Testing ten moments of five fermion modes

The c are fermion operators, and n = c†c. Does any state have these means?
  (a) ⟨n₁⟩ = 0.44, ⟨n₄⟩ = 0.74, ⟨n₅⟩ = 0.48, ⟨n₁n₅⟩ = 0.1, ⟨n₂n₃⟩ = 0.36, ⟨n₂n₄⟩ = 0.38, ⟨n₃n₄⟩ = 0.52, ⟨n₁c†₃c₄⟩ = 0, ⟨n₅c†₁c₂⟩ = 0.06, ⟨n₅c†₃c₄⟩ = 0.18
  (b) ⟨n₁⟩ = 0.92, ⟨n₄⟩ = 0.12, ⟨n₅⟩ = 0.92, ⟨n₁n₅⟩ = 0.84, ⟨n₂n₃⟩ = 0.08, ⟨n₂n₄⟩ = 0.04, ⟨n₃n₄⟩ = 0.04, ⟨n₁c†₃c₄⟩ = 0.32, ⟨n₅c†₁c₂⟩ = 0.16, ⟨n₅c†₃c₄⟩ = 0.16
  (c) ⟨n₁⟩ = 0.5, ⟨n₄⟩ = 0.5, ⟨n₅⟩ = 0.5, ⟨n₁n₅⟩ = 0.28, ⟨n₂n₃⟩ = 0.12, ⟨n₂n₄⟩ = 0.08, ⟨n₃n₄⟩ = 0.08, ⟨n₁c†₃c₄⟩ = −0.12, ⟨n₅c†₁c₂⟩ = −0.06, ⟨n₅c†₃c₄⟩ = 0.34
  (d) ⟨n₁⟩ = 0.8, ⟨n₄⟩ = 0.76, ⟨n₅⟩ = 0.44, ⟨n₁n₅⟩ = 0.24, ⟨n₂n₃⟩ = 0.04, ⟨n₂n₄⟩ = 0.2, ⟨n₃n₄⟩ = 0.52, ⟨n₁c†₃c₄⟩ = 0.12, ⟨n₅c†₁c₂⟩ = −0.04, ⟨n₅c†₃c₄⟩ = 0.04

(a) For A = x₁·n₁c₂ + x₂·c†₄c₃c₂ + x₃·n₅c₁ + x₄·n₅c₂ with real x, every state has ⟨A†A + AA†⟩ = xᵀMx ≥ 0 (the T2 condition). Here Mᵢⱼ is the real part of ⟨Oᵢ†Oⱼ + OⱼOᵢ†⟩, for the operators O in A. The given means are real, so the adjoint of each operator has the same mean:
  M₁₁ = ⟨n₁⟩; M₁₂ = ⟨n₁c†₃c₄⟩; M₁₃ = −⟨n₅c†₁c₂⟩; M₁₄ = ⟨n₁n₅⟩
  M₂₂ = ⟨n₄⟩ + ⟨n₂n₃⟩ − ⟨n₂n₄⟩ − ⟨n₃n₄⟩; M₂₃ = 0; M₂₄ = ⟨n₅c†₃c₄⟩
  M₃₃ = ⟨n₅⟩; M₃₄ = 0
  M₄₄ = ⟨n₅⟩
With the given numbers, M = [[0.44, 0, −0.06, 0.1], [0, 0.2, 0, 0.18], [−0.06, 0, 0.48, 0], [0.1, 0.18, 0, 0.48]]. No principal 2 × 2 minor is negative. Completing squares,
  50xᵀMx = (3/8)(−x₁ + 8x₃)² + (1/10)(10x₂ + 9x₄)² + (1/1590)(50x₁ + 159x₄)² + (25507/1272)x₁².

No square has a negative coefficient, which proves nothing by itself. But the means are those of −|11010⟩ + 2|11001⟩ + 4|10110⟩ + |10011⟩ + 3|01110⟩ + 3|01101⟩ + 3|01011⟩ + |00111⟩ (created in the order of the modes), of squared norm 50.

(b) With the given numbers, M = [[0.92, 0.32, −0.16, 0.84], [0.32, 0.12, 0, 0.16], [−0.16, 0, 0.92, 0], [0.84, 0.16, 0, 0.92]]. Completing squares,
  25xᵀMx = (1/23)(−4x₁ + 23x₃)² + (1/3)(8x₁ + 3x₂ + 4x₄)² + (1/159)(31x₁ + 53x₄)² − (6184/1219)x₁².

The squared forms are independent, so a negative coefficient makes xᵀMx negative for some x, and no state has these means. For example, A = n₁c₂ − n₅c₂ − c†₄c₃c₂ demands ⟨n₁⟩ + ⟨n₄⟩ + ⟨n₅⟩ − 2⟨n₁n₅⟩ + ⟨n₂n₃⟩ − ⟨n₂n₄⟩ − ⟨n₃n₄⟩ − 2⟨n₁c†₃c₄⟩ + 2⟨n₅c†₃c₄⟩ ≥ 0, but 0.92 + 0.12 + 0.92 − 2·0.84 + 0.08 − 0.04 − 0.04 − 2·0.32 + 2·0.16 = −0.04.

(c) With the given numbers, M = [[0.5, −0.12, 0.06, 0.28], [−0.12, 0.46, 0, 0.34], [0.06, 0, 0.5, 0], [0.28, 0.34, 0, 0.5]]. Completing squares,
  50xᵀMx = (1/25)(3x₁ + 25x₃)² + (1/23)(−6x₁ + 23x₂ + 17x₄)² + (2/3289)(212x₁ + 143x₄)² − (15212/3575)x₁².

No state has these means: A = n₁c₂ − n₅c₂ + c†₄c₃c₂ demands ⟨n₁⟩ + ⟨n₄⟩ + ⟨n₅⟩ − 2⟨n₁n₅⟩ + ⟨n₂n₃⟩ − ⟨n₂n₄⟩ − ⟨n₃n₄⟩ + 2⟨n₁c†₃c₄⟩ − 2⟨n₅c†₃c₄⟩ ≥ 0, but 0.5 + 0.5 + 0.5 − 2·0.28 + 0.12 − 0.08 − 0.08 + 2·(−0.12) − 2·0.34 = −0.02.

(d) With the given numbers, M = [[0.8, 0.12, 0.04, 0.24], [0.12, 0.08, 0, 0.04], [0.04, 0, 0.44, 0], [0.24, 0.04, 0, 0.44]]. Completing squares,
  25xᵀMx = (1/11)(x₁ + 11x₃)² + (1/2)(3x₁ + 2x₂ + x₄)² + (3/14)(3x₁ + 7x₄)² + (1038/77)x₁².

The means pass, and are those of |11100⟩ + 2|11010⟩ − 2|11001⟩ + 3|10110⟩ − |10101⟩ − |10011⟩ + |01011⟩ − 2|00111⟩, of squared norm 25.